Anisotropic three-photon Rabi model with a Kerr term: sixth level of a sector

A doublet (σz = ±1, σ₊ = σ₋† = |↑⟩⟨↓|) couples to an untruncated oscillator a. In units of a's quantum,
H = a†a + σz + 0.25a†²a² + 0.02(a³σ₊ + a†³σ₋) + 0.1(a†³σ₊ + a³σ₋).
Enclose the sixth-lowest eigenvalue E among the states that H connects to |0,↑⟩ (no quanta).

Bounds are rounded outwards (lower ones down, upper ones up). Gaps and percentage errors come from the printed numbers.

a³σ₋ annihilates |0,↑⟩, and a†³σ₋ and a†³σ₊ alternately generate |0,↑⟩, |3,↓⟩, |6,↑⟩, |9,↓⟩, |12,↑⟩, …. In this chain d(n) = ⟨n|H|n⟩ and β(n) = ⟨n−1|H|n⟩², counting sites from 0.
|6j,↑⟩: d(2j) = 6j + 1 + 0.25(6j)(6j−1) = 9j² + 4.5j + 1, β(2j) = 0.01(6j)(6j−1)(6j−2).
|6j+3,↓⟩: d(2j+1) = (6j+3) − 1 + 0.25(6j+3)(6j+2) = 9j² + 13.5j + 3.5, β(2j+1) = 0.0004(6j+3)(6j+2)(6j+1).
Thus d = 1, 3.5, 14.5, 26, 46, 66.5, 95.5, 125, … and β = 0, 0.0024, 1.2, 0.2016, 13.2, 1.092, 48.96, 3.192, ….

For any weight q > 0, a link can lower the energy by at most qψ(n)² + (β/q)ψ(n−1)², by a completed square. So H ≥ diag R, with R(n) = d(n) − q(n) − β(n+1)/q(n+1) and q(0) = 0. For the tail, q(2j) = 0.08(6j)(6j−1) and q(2j+1) = 0.08(6j+3)(6j+2) give
R(2j) = 9j² + 4.5j + 1 − 0.08(6j)(6j−1) − 0.005(6j+1) = 6.12j² + 4.95j + 0.995,
R(2j+1) = 9j² + 13.5j + 3.5 − 0.08(6j+3)(6j+2) − 0.125(6j+4) = 6.12j² + 10.35j + 2.52.
Beyond site 8, R(n) ≥ R(9) = 141.84 ≥ x = 64.952, so there the pivots of H − x, eliminated inwards by p(n) = d(n) − x − β(n+1)/p(n+1), are at least q(n). From q(9) = 56.16, rounding down:
p(8): 98.048 − 7.02/56.16 → 97.923
p(7): 60.048 − 121.44/97.923 → 58.807
p(6): 30.548 − 3.192/58.807 → 30.493
p(5): 1.548 − 48.96/30.493 → −0.058
p(4): −18.952 + 1.092/0.058 → −0.125
p(3): −38.952 + 13.2/0.125 → 66.648
p(2): −50.452 − 0.2016/66.648 → −50.456
p(1): −61.452 + 1.2/50.456 → −61.429
p(0): −63.952 + 0.0024/61.429 → −63.952
With five negative pivots, Sylvester's law of inertia allows at most five levels below x, so E ≥ 64.952.

Cutting the chain after site 8 can only raise each level (Ritz). At x = 64.954, rounding up:
p(8): 98.046 → 98.046
p(7): 60.046 − 121.44/98.046 → 58.808
p(6): 30.546 − 3.192/58.808 → 30.492
p(5): 1.546 − 48.96/30.492 → −0.059
p(4): −18.954 + 1.092/0.059 → −0.445
p(3): −38.954 + 13.2/0.445 → −9.291
p(2): −50.454 + 0.2016/9.291 → −50.432
p(1): −61.454 + 1.2/50.432 → −61.43
p(0): −63.954 + 0.0024/61.43 → −63.953
Six are negative, so E < 64.954.

Likewise, with more digits and enough sites to converge, for levels 1 to 7:
level | uncoupled | lower | upper
1 | 1 | 0.9990 | 0.9991
2 | 3.5 | 3.3928 | 3.3929
3 | 14.5 | 14.5898 | 14.5899
4 | 26 | 25.3777 | 25.3778
5 | 46 | 46.5837 | 46.5838
6 | 66.5 | 64.9530 | 64.9531
7 | 95.5 | 96.9852 | 96.9853
Levels 1 and 2 stay at least 2.39 apart.

Levels 5 to 7 have the mean spacing D ≈ 25.2. Each row is a separate certificate, whose pivots keep more digits than the worked ones.
last site kept | lower (pivots) | upper (chain cut there) | gap/D | time
5 | 64.55 | 66.56 | 0.080 | 5 ms
6 | 64.9510 | 64.9558 | 1.9e-4 | 5 ms
7 | 64.95296 | 64.95310 | 5.6e-6 | 5 ms
8 | 64.953034193 | 64.953034267 | 2.9e-9 | 5 ms

The uncertified eigenvector's largest weights are 94.7% on |15,↓⟩ and 5.0% on |18,↑⟩, with ⟨a†a⟩ ≈ 15.1 and ⟨σz⟩ ≈ −0.894. Second-order perturbation theory about site 5 gives 66.5 + 1.092/20.5 − 48.96/29 ≈ 64.865, which is too low by 0.35% of D.